The 0–0 Franck–Condon factor for ¹³⁰Te¹H → ¹³⁰Te¹H⁺

In the photoionization of ¹³⁰Te¹H, each electronic state has a vibrational Hamiltonian H = −B d²/dρ² + V on ρ = r/rₑ > 0, where r is the bond length and z = 1 − 1/ρ. In cm⁻¹, for the reduced mass 1.0001 u, without rotation or electron spin:

¹³⁰Te¹H (²Π): rₑ = 1.664 Å, B = 6.088, V = 188900z² − 90000z³ − 231000z⁴ − 237000z⁵ + 1200000z⁶, fitted to CCSD(T)/def2-TZVPP energies from 1.34 to 2.34 Å.
¹³⁰Te¹H⁺ (³Σ⁻): rₑ = 1.673 Å, B = 6.022, V = 185400z² − 93000z³ − 238000z⁴ − 273000z⁵ + 1200000z⁶, fitted to CCSD(T)/def2-TZVPP energies from 1.35 to 2.35 Å.

Outside those ranges each V is only made to keep a single well. These rounded numbers define the problem. Use energy bounds to enclose q, the squared overlap in r of the two exact ground states. All claims are about this model, not about experiment.

Bounds, including any figure marked "at least", are rounded outwards (lower ones down, upper ones up), with Eckart's ε − L and α rounded up, and β − L down. Percentages, ratios and ⟨V⟩ (as ε less the kinetic energy) come from the printed numbers, but ε − L for several functions does not.

If a trial state has energy ε, and L ≤ E₀ and ε < β ≤ E₁, then Eckart's inequality limits its angle α from the ground state: sin²α ≤ (ε − L)/(β − L), in radians. A better L is Temple's, ε − σ²/(β − ε), where σ² is the energy variance. Kratzer's potential D(z − η)² supplies a first L, and β, through its levels D(1 − η)²(1 − g/n²), with g = D/B and n = v + ½ + √(g + ¼).

For ¹³⁰Te¹H, V ≥ 129200z² (g = 21222) gives L = 883, and V ≥ 129000z² gives β = 2619. The state ρ^175.37 exp(−174ρ) has kinetic energy 6.088·174²/349.74 = 527.021 and ⟨V⟩ ≈ 534.903, so ε ≤ 1061.924. Then sin²α ≤ 179/1736, and α ≤ 0.327. Its energy variance is 1233, so Temple's bound is L = 1061.131, which gives sin²α ≤ 0.793/1557 and α ≤ 0.0226. On a grid, uncertified, α = 0.0060.

For ¹³⁰Te¹H⁺, V ≥ 119300z² (g = 19811) gives L = 844, and V ≥ 119000z² gives β = 2500. The state ρ^174.4 exp(−173ρ) has kinetic energy 6.022·173²/347.8 = 518.207 and ⟨V⟩ ≈ 527.638, so ε ≤ 1045.845. Then sin²α ≤ 202/1656, and α ≤ 0.357. Its energy variance is 1372, so Temple's bound is L = 1044.900, which gives sin²α ≤ 0.945/1455 and α ≤ 0.0255. On a grid, uncertified, α = 0.0064.

In r the trial states decay as exp(−104.56731r) and exp(−103.40705r), and peak at 1.6771 and 1.6865 Å. With I(n, k) = Γ(n)/kⁿ their overlap is

I(350.77, 207.97436)/√(I(351.74, 209.13462)·I(349.8, 206.8141)) ≈ 0.99861 ≈ cos 0.05272.

Angles between states obey the triangle inequality, so with Temple's bounds the exact states are 0.05272 ± 0.0481 apart, and 0.989 ≤ q ≤ 1.000. The table's later rows mix in neighbouring powers of ρ, equally on both sides, and θ is the angle between the two trial states.

functions | L from | ε − L of ¹³⁰Te¹H | α of ¹³⁰Te¹H | ε − L of ¹³⁰Te¹H⁺ | α of ¹³⁰Te¹H⁺ | θ | q | width/0.9973039 | time
1 | Kratzer | 179 | 0.327 | 202 | 0.357 | 0.0527 | [0.54, 1.00] | 46% | –
1 | Temple | 0.793 | 0.0226 | 0.945 | 0.0255 | 0.05272 | [0.989, 1.000] | 1.1% | 6 ms
3 | Temple | 0.806 | 0.0228 | 0.947 | 0.0256 | 0.05213 | [0.989, 1.000] | 1.1% | 9 ms
5 | Temple | 0.00230 | 0.00122 | 0.00288 | 0.00141 | 0.051992 | [0.99701, 0.99757] | 0.056% | 10 ms
7 | Temple | 0.000184 | 0.000344 | 0.000237 | 0.000404 | 0.0519916 | [0.99722, 0.99738] | 0.016% | 20 ms
9 | Temple | 6.97×10⁻⁷ | 2.12×10⁻⁵ | 7.58×10⁻⁷ | 2.29×10⁻⁵ | 0.05199155 | [0.9972947, 0.9973039] | 0.00092% | 30 ms

Three functions gain almost nothing over one. From 1 to 9 functions the sum of Temple's two gaps shrinks 1200000-fold, but that of the angles, which go as their square roots, only 1100-fold. In the last row ¹³⁰Te¹H⁺ contributes 52% of the total. Harmonic states exp(−a(r − rₑ)²/2), with a₁ = 63.6168 and a₂ = 62.6892 Å⁻² and centres 0.009 Å apart, would give q = [2√(a₁a₂)/(a₁ + a₂)]·exp(−0.009²a₁a₂/(a₁ + a₂)) ≈ 0.997419, too high by at least 0.00011. Since q > ½, no other level of ¹³⁰Te¹H⁺ can take a larger share than v = 0. The nine functions put the zero-point energies in [1061.7174, 1061.7175] and [1045.6150, 1045.6151], so it changes by an amount in [−16.10250, −16.10230] cm⁻¹.

Gaps and ratios use the printed bounds unless stated. Intermediate decimals and uncertified values are each rounded from full precision.